The bottom of a frustrated band on an infinite decorated chain of three sites per cell

The operator cᵢ† puts a particle on site i. H is the sum of h over all shifts of the site numbers by multiples of 3. Enclose the lowest one-particle energy E₀ for
  (a) h = (2c₁†c₂ + c₂†c₃ + 2c₂†c₆ − c₃†c₅ + c₃†c₆ + h.c.) + 2c₁†c₁ − c₂†c₂ + c₃†c₃
  (b) h = (−c₁†c₂ + c₂†c₃ + c₂†c₆ + c₃†c₅ + c₃†c₆ + h.c.)
  (c) h = (2c₁†c₂ + c₂†c₃ − c₂†c₆ + 2c₃†c₅ − c₃†c₆ + h.c.) + c₃†c₃
  (d) h = (−c₁†c₂ − 2c₂†c₃ + c₂†c₆ − c₃†c₅ + c₃†c₆ + h.c.) + 2c₂†c₂ − c₃†c₃

Bounds, including intermediate ones, are rounded outwards (lower ones down, upper ones up). Percentages come from the rounded numbers as printed.

(a) For amplitudes that gain a phase z = exp(ik) per cell, H becomes
  [2, 2, 0]
  [2, −1, 1 + 2z − z⁻¹]
  [0, 1 + 2z⁻¹ − z, 1 + z + z⁻¹]
Making every hopping negative can only lower E₀, as replacing ψ by |ψ| shows. The least ratio Hψ/ψ of any positive ψ is then a lower bound (Barta). With all hoppings negative and z = 1, (3, 9, 8) goes to (−12, −47, −44), so E₀ ≥ −11/2 = −5.5.

With the true signs, and x = cos k in [−1, 1], the leading minors of H + 3.9 are
  5.9
  13.11
  47.2x² + 14.42x + 5.239 ≥ 4.1376, least at x ≈ −0.153
The last is never negative and the others are positive, so by Sylvester's criterion E₀ ≥ −3.9. But det(H + 3.8) = 46.4x² + 12.88x + 0.752 is −0.072 at x = −0.1, so a level lies below −3.8.

Hence −3.9 ≤ E₀ ≤ −3.8, a gap of 2.2% of the upper bound's depth below the spectrum's mean (at 2/3). Numerically (uncertified) E₀ ≈ −3.8034, so the lower bound has 97% of the slack.

(b) Now H(z) is
  [0, −1, 0]
  [−1, 0, 1 + z + z⁻¹]
  [0, 1 + z⁻¹ + z, z + z⁻¹]
With all hoppings negative and z = 1, (1, 3, 4) goes to (−3, −13, −17), so E₀ ≥ −13/3 ≥ −4.34.

With the true signs, the leading minors of H + 2.5 are
  2.5
  5.25
  −10x² + 0.5x + 10.625 ≥ 0.125, least at x = −1
So E₀ ≥ −2.5. But det(H + 2.4) = −9.6x² − 0.08x + 9.024 is −0.656 at x = 1, so a level lies below −2.4.

Hence −2.5 ≤ E₀ ≤ −2.4, a gap of 4.2% of the upper bound's depth below the spectrum's mean (at 0). Numerically E₀ ≈ −2.4812, so the upper bound has 81% of the slack.

(c) Now H(z) is
  [0, 2, 0]
  [2, 0, 1 − z + 2z⁻¹]
  [0, 1 − z⁻¹ + 2z, 1 − z − z⁻¹]
With all hoppings negative and z = 1, (1, 2, 2) goes to (−4, −10, −10), so E₀ ≥ −5.

With the true signs, the leading minors of H + 3.7 are
  3.7
  9.69
  29.6x² − 26.78x + 8.543 ≥ 2.4858, least at x ≈ 0.452
So E₀ ≥ −3.7. But det(H + 3.6) = 28.8x² − 25.12x + 5.216 is −0.224 at x = 0.4, so a level lies below −3.6.

Hence −3.7 ≤ E₀ ≤ −3.6, a gap of 2.5% of the upper bound's depth below the spectrum's mean (at 1/3). Numerically E₀ ≈ −3.6099, so the lower bound has 90% of the slack.

(d) Now H(z) is
  [0, −1, 0]
  [−1, 2, −2 + z − z⁻¹]
  [0, −2 + z⁻¹ − z, −1 + z + z⁻¹]
With all hoppings negative and z = 1, (1, 4, 7) goes to (−4, −21, −37), so E₀ ≥ −37/7 ≥ −5.29.

With the true signs, the leading minors of H + 3.8 are
  3.8
  21.04
  15.2x² + 42.08x + 28.512 ≥ 1.632, least at x = −1
So E₀ ≥ −3.8. But det(H + 3.7) = 14.8x² + 40.18x + 24.643 is −0.737 at x = −1, so a level lies below −3.7.

Hence −3.8 ≤ E₀ ≤ −3.7, a gap of 2.5% of the upper bound's depth below the spectrum's mean (at 1/3). Numerically E₀ ≈ −3.7321, so the lower bound has 68% of the slack.